Anticommutation bounds for the Kitaev–Ising model on a truncated tetrahedron

With Pauli matrices X, Y, Z on 12 sites, H is the sum of
ZᵢZⱼ + XᵢXⱼ on i–j = 1–2, 3–4, 5–6, 7–8, 9–10, 11–12
ZᵢZⱼ + YᵢYⱼ on i–j = 1–12, 2–3, 4–5, 6–7, 8–9, 10–11
2ZᵢZⱼ on i–j = 1–11, 2–4, 3–9, 5–7, 6–12, 8–10
Bound its lowest eigenvalue E₀.

Bounds, including those on the stars' eigenvalues, are rounded outwards (lower ones down, upper ones up). Percentages come from the printed bounds.

The 30 terms alone give E₀ ≥ −24×1 − 6×2 = −36. If strings P anticommute in pairs, (Σ cP)² = Σ c². Split H into such groups, and add up their minima:
  X₁X₂ + Y₂Y₃ + 2Z₂Z₄ ≥ −√6
  X₃X₄ + Z₄Z₅ ≥ −√2
  Z₅Z₆ + Y₆Y₇ ≥ −√2
  X₅X₆ + Y₄Y₅ + 2Z₅Z₇ ≥ −√6
  X₇X₈ + Y₈Y₉ + 2Z₈Z₁₀ ≥ −√6
  X₉X₁₀ + 2Z₃Z₉ ≥ −√5
  X₁₁X₁₂ + Y₁Y₁₂ + 2Z₆Z₁₂ ≥ −√6
  Y₁₀Y₁₁ + 2Z₁Z₁₁ ≥ −√5
  the 10 terms left, one by one, ≥ −10
So E₀ ≥ −10×1 − 4×√6 − 2×√2 − 2×√5 ≥ −27.099.

Halving some terms between two groups does better:
  Z₁Z₂ + 0.5Y₂Y₃ ≥ −√1.25
  0.5X₁X₂ + Z₁Z₁₂ ≥ −√1.25
  0.5X₁X₂ + 0.5Y₁Y₁₂ + 2Z₁Z₁₁ ≥ −√4.5
  Z₃Z₄ + 0.5Y₄Y₅ ≥ −√1.25
  0.5X₃X₄ + Z₂Z₃ ≥ −√1.25
  0.5X₃X₄ + 0.5Y₂Y₃ + 2Z₂Z₄ ≥ −√4.5
  Z₅Z₆ + 0.5Y₆Y₇ ≥ −√1.25
  0.5X₅X₆ + Z₄Z₅ ≥ −√1.25
  0.5X₅X₆ + 0.5Y₄Y₅ + 2Z₅Z₇ ≥ −√4.5
  Z₇Z₈ + 0.5Y₆Y₇ ≥ −√1.25
  0.5X₇X₈ + Z₆Z₇ ≥ −√1.25
  0.5X₇X₈ + Z₈Z₉ ≥ −√1.25
  Z₉Z₁₀ + 0.5Y₁₀Y₁₁ ≥ −√1.25
  0.5X₉X₁₀ + 0.5Y₈Y₉ + 2Z₃Z₉ ≥ −√4.5
  0.5X₉X₁₀ + 0.5Y₈Y₉ + 2Z₈Z₁₀ ≥ −√4.5
  Z₁₁Z₁₂ + 0.5Y₁₀Y₁₁ ≥ −√1.25
  0.5X₁₁X₁₂ + 0.5Y₁Y₁₂ + 2Z₆Z₁₂ ≥ −√4.5
  0.5X₁₁X₁₂ + Z₁₀Z₁₁ ≥ −√1.25
So E₀ ≥ −12×√1.25 − 6×√4.5 ≥ −26.145.

Or split H into stars, each with half of each of one site's bonds. Their lowest eigenvalues are at least −2.159 for {1…12}, so E₀ ≥ −25.908.

From above, take a stabilizer state with Z₁Z₂ = Z₅Z₆ = Z₇Z₈ = Z₉Z₁₀ = Z₁Z₁₂ = Z₂Z₃ = Z₄Z₅ = Z₁₀Z₁₁ = Z₁Z₁₁ = Z₂Z₄ = Z₅Z₇ = −1. Then Z₃Z₉ = Z₁Z₂·Z₉Z₁₀·Z₂Z₃·Z₁₀Z₁₁·Z₁Z₁₁ = −1, Z₆Z₁₂ = Z₁Z₂·Z₅Z₆·Z₁Z₁₂·Z₄Z₅·Z₂Z₄ = −1, Z₈Z₁₀ = Z₁Z₂·Z₇Z₈·Z₄Z₅·Z₁₀Z₁₁·Z₁Z₁₁·Z₂Z₄·Z₅Z₇ = −1, Z₃Z₄ = Z₂Z₃·Z₂Z₄ = +1 (frustrated), Z₁₁Z₁₂ = Z₁Z₁₂·Z₁Z₁₁ = +1 (frustrated), Z₆Z₇ = Z₅Z₆·Z₅Z₇ = +1 (frustrated) and Z₈Z₉ = Z₁Z₂·Z₇Z₈·Z₉Z₁₀·Z₄Z₅·Z₁₀Z₁₁·Z₁Z₁₁·Z₂Z₄·Z₅Z₇ = +1 (frustrated). The other 12 terms average 0, as each anticommutes with one of these (X₁X₂ with Z₁Z₁₂, X₃X₄ with Z₂Z₃, X₅X₆ with Z₄Z₅, X₇X₈ with Z₅Z₇, X₉X₁₀ with Z₁₀Z₁₁, X₁₁X₁₂ with Z₁Z₁₂, Y₁Y₁₂ with Z₁Z₂, Y₂Y₃ with Z₁Z₂, …). So E₀ ≤ −6×2 − 8×1 + 4×1 = −16.

A Lanczos vector on 4096 states certifies E₀ ≤ −17.54012. Relative to that upper bound, the groups are 49% off, the stars 48% and the stabilizer state 8.8%. A moment bound minimizes ⟨H⟩ requiring only ⟨O†O⟩ ≥ 0, for O in the span of 1 and:
  the 36 single Paulis (63 moments after symmetry): E₀ ≥ −29.001, 65% off
  the 30 terms, knowing only which anticommute (Lovász): E₀ ≥ −25.915, 48% off
  the terms, with their true products (114 moments): E₀ ≥ −19.302, 10% off
  + all strings on a site or bond (738 moments, 0.3 s): E₀ ≥ −18.436, 5.1% off
  + products of touching terms (1267 moments, 2 s): E₀ ≥ −17.711, 0.97% off
  + products of any two terms (4716 moments, 92 s): E₀ ≥ −17.558, 0.10% off

Uncertified means of each type of term:
term | Lovász | last relaxation | a ground state
ZZ on 1–2, 3–4, 5–6, … | −0.952 | −0.363 | −0.363
XX | −0.306 | −0.283 | −0.277
ZZ on 1–12, 2–3, 4–5, … | −0.952 | −0.363 | −0.363
YY | −0.306 | −0.283 | −0.277
ZZ on 1–11, 2–4, 3–9, … | −0.902 | −0.817 | −0.822